Which solvable potential comes closest to a sum of two powers?

In the continuum in three dimensions, H = −∇² + V(r) (ħ = 1, mass ½), with V(r) = r − 4/√r. With n radial nodes, bound the levels (n = 0, ℓ = 1), (n = 1, ℓ = 0), (n = 0, ℓ = 2) and (n = 1, ℓ = 1) by pointwise comparison with solvable potentials. Errors, in brackets, are relative to the kinetic energy.

Bounds are rounded outwards (lower ones down, upper ones up). Errors and the gap come from the printed numbers.

Let U be V plus the centrifugal term. If U − W ≥ c everywhere, min–max puts each level above c plus W's level, and U − W ≤ c puts it below. Each c is proved in interval arithmetic, for rounded parameters. Only some of the forms tried are listed. On each side the last is the best, leaving aside any that barely improves on a simpler one. Errors are measured from the middle of the node count's interval.

For n = 0, ℓ = 1, U = r − 4/√r + 2/r², and a validated node count gives 0.3936 < E < 0.3937, with a kinetic energy near 1.70.
- The Coulomb form, W = s(s − 1)/r² − b/r, has the level −b²/(2n + 2s)². With s = 2 and b = 5.03: W = 2/r² − 5.03/r and U − W ≥ 1.581, tightest at r ≈ 1.6. Adding −(5.03/4)² ≈ −1.5813 gives E ≥ −0.01 (24%).
- The Pöschl–Teller form, W = α²s(s − 1)/sinh²(αr) − α²b(b + 1) sech²(αr), has the level −α²(b − s − 2n)² if b > s + 2n. With α = 0.39, s = 1.69 and b = 5.43: W = 0.17736381/sinh²(0.39r) − 5.31055629 sech²(0.39r) and U − W ≥ 2.467, tightest at r ≈ 1.0 and 2.4. Adding −(0.39·3.74)² ≈ −2.1275 gives E ≥ 0.339 (3.2%).
- From below, the search found no gain from moving s away from 2 in the Coulomb form.
- The oscillator form, W = s(s − 1)/r² + b²r², has the level b(4n + 2s + 1). With s = 2 and b = 0.672: W = 2/r² + 0.451584r² and U − W ≤ −2.631, tightest at r ≈ 1.9. Adding 0.672·5 ≈ 3.360 gives E ≤ 0.73 (20%).
- The trigonometric Rosen–Morse form, W = s(s − 1)α²/sin²(αr) − bα cot(αr), has the level −b²/(2n + 2s)² + α²(n + s)² inside a wall at π/α. With α = 0.53, s = 2.4 and b = 5.16: W = 0.943824/sin²(0.53r) − 2.7348 cot(0.53r) and U − W ≤ −0.0254, tightest at r ≈ 1.0 and 2.4. Adding 1.272² − (5.16/4.8)² ≈ 0.4624 gives E ≤ 0.437 (2.6%).
- From above, the search found no gain from moving s away from 2 in the oscillator form.
The gap is 5.8%. This is how far the two best curves lie from U:
r | 0.68 | 1.1 | 1.8 | 2.5 | 3.4
probability inside r | 2% | 13% | 52% | 84% | 98%
Pöschl–Teller, below | 0.178 | 0.007 | 0.025 | 0.002 | 0.186
trigonometric Rosen–Morse, above | 0.153 | 0.003 | 0.018 | 0.002 | 0.211

For n = 1, ℓ = 0, U = r − 4/√r, and a validated node count gives 1.159 < E < 1.160, with a kinetic energy near 1.91.
- Coulomb, with s = 1 and b = 5.05: W = −5.05/r and U − W ≥ 1.593, tightest at r ≈ 1.6. Adding −(5.05/4)² ≈ −1.594 gives E ≥ −0.01 (61%).
- Pöschl–Teller, with α = 0.52, s = 0.77 and b = 4.62: W = −0.04788784/sinh²(0.52r) − 7.02077376 sech²(0.52r) and U − W ≥ 1.784, tightest at r ≈ 0.32 and 2.6. Adding −(0.52·1.85)² ≈ −0.925 gives E ≥ 0.85 (16%).
- Oscillator, with s = 1 and b = 0.538: W = 0.289444r² and U − W ≤ −1.836, tightest at r ≈ 2.6. Adding 0.538·7 ≈ 3.766 gives E ≤ 1.93 (40%).
- Trigonometric Rosen–Morse, with α = 0.59, s = 1.39 and b = 3.82: W = 0.18870501/sin²(0.59r) − 2.2538 cot(0.59r) and U − W ≤ 0.041, tightest at r ≈ 0.46 and 2.9. Adding 1.4101² − (3.82/4.78)² ≈ 1.350 gives E ≤ 1.40 (13%).

For n = 0, ℓ = 2, U = r − 4/√r + 6/r², and a validated node count gives 1.6941 < E < 1.6942, with a kinetic energy near 1.89.
- Coulomb, with s = 3 and b = 8.07: W = 6/r² − 8.07/r and U − W ≥ 3.169, tightest at r ≈ 2.3. Adding −(8.07/6)² ≈ −1.80903 gives E ≥ 1.35 (18%).
- Pöschl–Teller, with α = 0.27, s = 2.64 and b = 8.8: W = 0.31562784/sinh²(0.27r) − 6.286896 sech²(0.27r) and U − W ≥ 4.4366, tightest at r ≈ 1.5 and 3.0. Adding −(0.27·6.16)² ≈ −2.7662 gives E ≥ 1.670 (1.3%).
- Oscillator, with s = 3 and b = 0.545: W = 6/r² + 0.297025r² and U − W ≤ −1.885, tightest at r ≈ 2.5. Adding 0.545·7 ≈ 3.815 gives E ≤ 1.93 (12%).
- Trigonometric Rosen–Morse, with α = 0.39, s = 3.65 and b = 8.37: W = 1.47118725/sin²(0.39r) − 3.2643 cot(0.39r) and U − W ≤ 1.0062, tightest at r ≈ 1.6 and 3.1. Adding 1.4235² − (8.37/7.3)² ≈ 0.7117 gives E ≤ 1.718 (1.3%).

For n = 1, ℓ = 1, U = r − 4/√r + 2/r², and a validated node count gives 2.3521 < E < 2.3522, with a kinetic energy near 2.09.
- Coulomb, with s = 2 and b = 7.97: W = 2/r² − 7.97/r and U − W ≥ 3.125, tightest at r ≈ 2.2. Adding −(7.97/6)² ≈ −1.764 gives E ≥ 1.36 (47%).
- Pöschl–Teller, with α = 0.29, s = 1.67 and b = 8.62: W = 0.09409949/sinh²(0.29r) − 6.97394204 sech²(0.29r) and U − W ≥ 4.3217, tightest at r ≈ 0.91 and 3.6. Adding −(0.29·4.95)² ≈ −2.0607 gives E ≥ 2.261 (4.4%).
- Oscillator, with s = 2 and b = 0.467: W = 2/r² + 0.218089r² and U − W ≤ −1.267, tightest at r ≈ 3.1. Adding 0.467·9 ≈ 4.203 gives E ≤ 2.94 (28%).
- Trigonometric Rosen–Morse, with α = 0.43, s = 2.55 and b = 6.59: W = 0.73081725/sin²(0.43r) − 2.8337 cot(0.43r) and U − W ≤ 0.9796, tightest at r ≈ 0.94 and 3.6. Adding 1.5265² − (6.59/7.1)² ≈ 1.4687 gives E ≤ 2.449 (4.6%).

By these comparisons, the step from (n = 0, ℓ = 1) up to (n = 1, ℓ = 0) is between 0.41 and 1.07, which proves their order.